Extinction rate of a population with infection, one-way infection, drift and pair annihilation

Each site of an infinite chain is empty (0) or holds a particle (1). Strings of adjacent sites change as follows:
1 → 0 at rate 1
10 → 11 and 01 → 11 at rate 1 each
10 → 11 at rate 0.75
01 → 10 at rate 0.25
11 → 00 at rate 1.5
Bound the gap α above the empty state: the supremum of the rates at which the mean particle number decays exponentially from every finite start.

Bounds are rounded outwards (lower ones down, upper ones up). The percentage width comes from the printed bounds.

Let [w] count the occurrences of a pattern w, with * for any site, and let a prime denote the expected rate of change. Empty sites can be eliminated, as in [10] = [1] − [11]. Then
[1]′ = 1.75[1] − 5.75[11]
[11]′ = 2.75[1] − 6.5[11] + 3[1*1] − 5.75[111]
[1*1]′ = 3[11] − 2.5[1*1] − 5.75[111] + 3[1**1] − 2.75[1*11] − 3[11*1]
[111]′ = 2.75[11] + 2.75[1*1] − 11.75[111] + 1.75[1*11] + 1.25[11*1] − 5.75[1111]

Lower bounds. These equations need not close. It is enough to find a combination F, at least a multiple of the particle number, with F′ ≤ −γF in every finite configuration; then α ≥ γ.
- F = [1] has F′ = 1.75[1] − 5.75[11]. On the configurations 1, 11, 101, 111, 1001, 1011, 1101, 1111, −F′/F is −1.75, 1.13, −1.75, 2.08, −1.75, 0.17, 0.17, 2.56. In general −F′ + 1.75F = 5.75[11] ≥ 0, which does not show decay.
- F = 50[1] − 31[11] = 19[1] + 31[01] has F′ = 2.25[1] − 86[11] − 93[1*1] + 178.25[111]. On the configurations 1, 11, 101, 111, 1001, 1011, 1101, 1111, −F′/F is −0.05, 1.18, 0.89, 0.91, −0.05, 1.45, 1.45, 0.73. In general −F′ + 0.08F = 0.02[1] + 1.73[01] + 85.25[011] + 93[101] ≥ 0, which does not show decay.
- F = 20[1] − 17[11] − 3[1*1] + 8[111] = 8[1] + 4[01] + 3[001] + 5[010] has F′ = −11.75[1] + 8.5[11] − 21.5[1*1] + 21[111] − 9[1**1] + 22.25[1*11] + 19[11*1] − 46[1111]. On the configurations 1, 11, 101, 111, 1001, 1011, 1101, 1111, −F′/F is 0.59, 0.65, 1.22, 0.60, 0.81, 0.88, 0.96, 0.93. In general −F′ − 0.58F = 0.15[1] + 0.155[11] + 0.01[0011] + 10[0101] + 1.195[0110] + 9[1001] + 13.24[1010] + 12.555[1111] ≥ 0, so α ≥ 0.58.

Upper bounds. Ending the process once its particles span more than 3 sites only speeds the decay. The shapes 1, 11, 101, 111 then have the generator G = [[−3.75,2.75,0,0], [2,−6.5,0.25,2.75], [2,0.25,−8,2.75], [3,2,1,−9]]. The vector f = (16, 13, 10, 11) has −Gf = (24.25, 19.75, 14.5, 15) ≤ 1.52f, so α ≤ 1.52. Widths 2, 4, 6, 9, 12 with f optimized give 2.41, 1.16, 0.884, 0.772, 0.7457 (the last in 5 s).

An F with F′ ≥ −γF likewise gives α ≤ γ. Linear programs over the patterns up to each length, verified in integers, give:
length | α ≥ | α ≤ | seconds
1 | fails (≈ −1.8) | 4.00 | 0.2
2 | fails (≈ −0.050) | 2.02 | 0.2
3 | 0.604 | 1.37 | 0.2
4 | 0.695 | 1.03 | 0.2
5 | 0.726 | 0.884 | 0.3
6 | 0.734 | 0.817 | 0.5
8 | 0.7368 | 0.765 | 5

So 0.7368 ≤ α ≤ 0.7457, a width of 1.2% of the upper bound. Of the lengths tried, 3 is the first to prove exponential extinction.